Contact forces on a line: energy bounds for AAB, AAAB, AAAAB and AAAAAB with masses 1 : 2

Particles on a continuous line, at zero total momentum, have H = Σpᵢ²/2mᵢ − Σgᵢⱼ δ(xᵢ − xⱼ), with ħ = 1, masses m_A = 1 and m_B = 2, and couplings g_AA = 3 and g_AB = 2. Like particles are bosons. Bound the bottom E of the spectrum of AAB, AAAB, AAAAB and AAAAAB, and test its stability.

Bounds given as decimals are rounded outwards (lower ones down, upper ones up), and decimal values of ε down. Percentages come from the printed numbers.

Pairs. If the kinetic energy is shared out as Σaᵢⱼpᵢⱼ², with pᵢⱼ conjugate to xᵢ − xⱼ, each attractive pair contributes at least −g²/4a. With μ the reduced mass, the naive a = 1/[2μ(N − 1)], for N particles, drops the pairs' overall motion, and Hall and Post's a = (mᵢ + mⱼ)/(2μΣm) does not. Their optimized version also mixes spectators' momenta into each pᵢⱼ (particles are numbered alphabetically). Percentages are gaps to the best upper bound, relative to its size.
For AAB, the attractive pairs AA and AB get a = (1/2, 3/8) and E ≥ −9/2 + 2 × (−8/3) = −59/6 (50%), or a = (1/2, 9/16) and E ≥ −9/2 + 2 × (−16/9) = −145/18 (23%). With p₁₂ = (p₁ − p₂)/2 and p₁₃ = (p₁ − p₃)/2 − (1/26)p₂, the shares can be a = (0.72853, 0.46814), rounded down, and E ≥ −7.361 (13%).
For AAAB, the attractive pairs AA and AB get a = (1/3, 1/4) and E ≥ 3 × (−27/4) + 3 × (−4) = −129/4 (80%), or a = (2/5, 9/20) and E ≥ 3 × (−45/8) + 3 × (−20/9) = −565/24 (32%). With p₁₂ = (p₁ − p₂)/2 and p₁₄ = (p₁ − p₄)/2 − (1/22)(p₂ + p₃), the shares can be a = (0.53061, 0.34297), rounded down, and E ≥ −21.47 (20%).
For AAAAB, the attractive pairs AA and AB get a = (1/4, 3/16) and E ≥ 6 × (−9) + 4 × (−16/3) = −226/3 (100%), or a = (1/3, 3/8) and E ≥ 6 × (−27/4) + 4 × (−8/3) = −307/6 (36%). With p₁₂ = (p₁ − p₂)/2 and p₁₅ = (p₁ − p₅)/2 − (1/22)(p₂ + p₃ + p₄), the shares can be a = (0.4201, 0.2684), rounded down, and E ≥ −47.04 (25%).
For AAAAAB, the attractive pairs AA and AB get a = (1/5, 3/20) and E ≥ 10 × (−45/4) + 5 × (−20/3) = −875/6 (115%), or a = (2/7, 9/28) and E ≥ 10 × (−63/8) + 5 × (−28/9) = −3395/36 (39%). With p₁₂ = (p₁ − p₂)/2 and p₁₆ = (p₁ − p₆)/2 − (1/20)(p₂ + p₃ + p₄ + p₅), the shares can be a = (0.34598, 0.22321), rounded down, and E ≥ −87.44 (29%).

Orderings. Cut space into the orderings of the particles, and split each contact's g into shares y and y′ for the two orderings that meet there. In one ordering, give the particles numbers u that step up by y from left to right. Completing the squares |∂ᵢΨ + 2mᵢuᵢΨ|², with Σmu shifted to 0, absorbs those shares and leaves the energy ε = −2[Σmu² − (Σmu)²/Σm], so E ≥ min ε. One choice is y = g/2. Another is Barta's, 2mᵢuᵢ = −∂ᵢ ln ψ for ψ = exp(−Σκᵢⱼ|xᵢ − xⱼ|) with κ = μg, and then ε is ψ's local energy. Mirror images are counted together.
For AAB, κ = 3/2 (AA) and 4/3 (AB).
ordering | ε for y = g/2 | 2mu from ψ | its ε
AAB | −67/8 | −17/6, 1/6, 8/3 | −209/36
ABA | −4 | −17/6, 0, 17/6 | −289/36
Halving is limited by AAB, where u = (0, 3/2, 5/2) and E ≥ −2[59/4 − (13/2)²/4] = −67/8 (28%). Barta's choice is limited by ABA, and gives E ≥ −289/36 (23%).
For AAAB, κ = 3/2 (AA) and 4/3 (AB).
ordering | ε for y = g/2 | 2mu from ψ | its ε
AAAB | −24 | −13/3, −4/3, 5/3, 4 | −47/3
AABA | −14 | −13/3, −4/3, 4/3, 13/3 | −181/9
Halving is limited by AAAB, where u = (0, 3/2, 3, 4) and E ≥ −2[173/4 − (25/2)²/5] = −24 (34%). Barta's choice is limited by AABA, and gives E ≥ −181/9 (13%).
For AAAAB, κ = 3/2 (AA) and 4/3 (AB).
ordering | ε for y = g/2 | 2mu from ψ | its ε
AAAAB | −152/3 | −35/6, −17/6, 1/6, 19/6, 16/3 | −199/6
AAABA | −413/12 | −35/6, −17/6, 1/6, 8/3, 35/6 | −239/6
AABAA | −29 | −35/6, −17/6, 0, 17/6, 35/6 | −757/18
Halving is limited by AAAAB, where u = (0, 3/2, 3, 9/2, 11/2) and E ≥ −2[92 − 20²/6] = −152/3 (35%). Barta's choice is limited by AABAA, and gives E ≥ −757/18 (12%).
For AAAAAB, κ = 3/2 (AA) and 4/3 (AB).
ordering | ε for y = g/2 | 2mu from ψ | its ε
AAAAAB | −635/7 | −22/3, −13/3, −4/3, 5/3, 14/3, 20/3 | −545/9
AAAABA | −475/7 | −22/3, −13/3, −4/3, 5/3, 4, 22/3 | −625/9
AAABAA | −395/7 | −22/3, −13/3, −4/3, 4/3, 13/3, 22/3 | −665/9
Halving is limited by AAAAAB, where u = (0, 3/2, 3, 9/2, 6, 7) and E ≥ −2[331/2 − 29²/7] = −635/7 (34%). Barta's choice is limited by AAABAA, and gives E ≥ −665/9 (8.7%).

Best shares. Maximizing min ε, with y + y′ ≥ g at each contact, is a convex problem, whose solution is rounded here. The last column compares its multipliers with the orderings' probabilities in the best one-term trial state shown below, each rounded so that they add up to 1. For AAB:
ordering | y | ε | probability
AAB | 1.5, 0.72 | −6.572 | 0.636 / 0.667
ABA | 1.28, 1.28 | −6.554 | 0.364 / 0.333
So E ≥ −6.572, and with six decimals in y, E ≥ −6.566 (0.40%, 0.05 s).
For AAAB:
ordering | y | ε | probability
AAAB | 1.5, 1.5, 0.43 | −17.940 | 0.458 / 0.494
AABA | 1.5, 1, 1.57 | −17.940 | 0.542 / 0.506
So E ≥ −17.940 (0.36%, 0.01 s).
For AAAAB:
ordering | y | ε | probability
AAAAB | 1.5, 1.5, 1.5, 0.138 | −37.71 | 0.354 / 0.388
AAABA | 1.5, 1.5, 0.713, 1.862 | −37.72 | 0.425 / 0.408
AABAA | 1.5, 1.287, 1.287, 1.5 | −37.70 | 0.221 / 0.204
So E ≥ −37.72, and with six decimals in y, E ≥ −37.71 (0.32%, 0.02 s).
For AAAAAB:
ordering | y | ε | probability
AAAAAB | 1.5, 1.5, 1.5, 1.5, −0.16 | −68.05 | 0.287 / 0.358
AAAABA | 1.5, 1.5, 1.5, 0.42, 2.16 | −68.13 | 0.346 / 0.326
AAABAA | 1.5, 1.5, 1, 1.58, 1.5 | −68.17 | 0.367 / 0.316
So E ≥ −68.17, and with six decimals in y, E ≥ −68.12 (0.25%, 0.03 s).

Upper bounds. The state exp(−Σ c × gap between neighbours) is continuous if each rate c depends only on the two groups that the gap separates, and an ordering then has weight Π1/c, as does its mirror image.
For AAB, ψ has c = 17/6 (A|AB) and 8/3 (B|AA), and the weighted mean of its ε gives E ≤ −391/60. Rates (2.8, 2.8) give −6.533, and a sum of six such terms gives −6.540 (0.1 s).
For AAAB, ψ has c = 13/3 (A|AAB), 4 (B|AAA) and 17/3 (AA|AB), and the weighted mean of its ε gives E ≤ −89/5. Rates (4.3, 4.4, 5.7) give −17.857, and a sum of six such terms gives −17.875 (1.2 s).
For AAAAB, ψ has c = 35/6 (A|AAAB), 16/3 (B|AAAA), 26/3 (AA|AAB) and 17/2 (AB|AAA), and the weighted mean of its ε gives E ≤ −1123/30. Rates (5.7, 6, 8.7, 8.7) give −37.56, and a sum of six such terms gives −37.59 (1.6 s).
For AAAAAB, ψ has c = 22/3 (A|AAAAB), 20/3 (B|AAAAA), 35/3 (AA|AAAB), 34/3 (AB|AAAA) and 13 (AAA|AAB), and the weighted mean of its ε gives E ≤ −203/3. A sum of six such terms gives −67.95 (1.7 s).

Result. The same method bounds the fragments, whose energies are the break-up thresholds. For AAB, −6.566 ≤ E ≤ −6.540. The thresholds obey E(AA) ≥ −9/4 and E(AB) ≥ −4/3, so AAB is stable by at least 4.2. For AAAB, −17.940 ≤ E ≤ −17.875. The thresholds obey E(AAA) ≥ −9.000, E(AAB) ≥ −6.566 and E(AB) + E(AA) ≥ −3.584, so AAAB is stable by at least 8.8. For AAAAB, −37.71 ≤ E ≤ −37.59. The thresholds obey E(AAAA) ≥ −22.50, E(AAAB) ≥ −17.94, E(AAA) + E(AB) ≥ −10.34 and E(AAB) + E(AA) ≥ −8.82, so AAAAB is stable by at least 15. For AAAAAB, −68.12 ≤ E ≤ −67.95. The thresholds obey E(AAAAA) ≥ −45.00, E(AAAAB) ≥ −37.71, E(AAAA) + E(AB) ≥ −23.84 and E(AAAB) + E(AA) ≥ −20.19, and the rest are no lower than the last, so AAAAAB is stable by at least 22.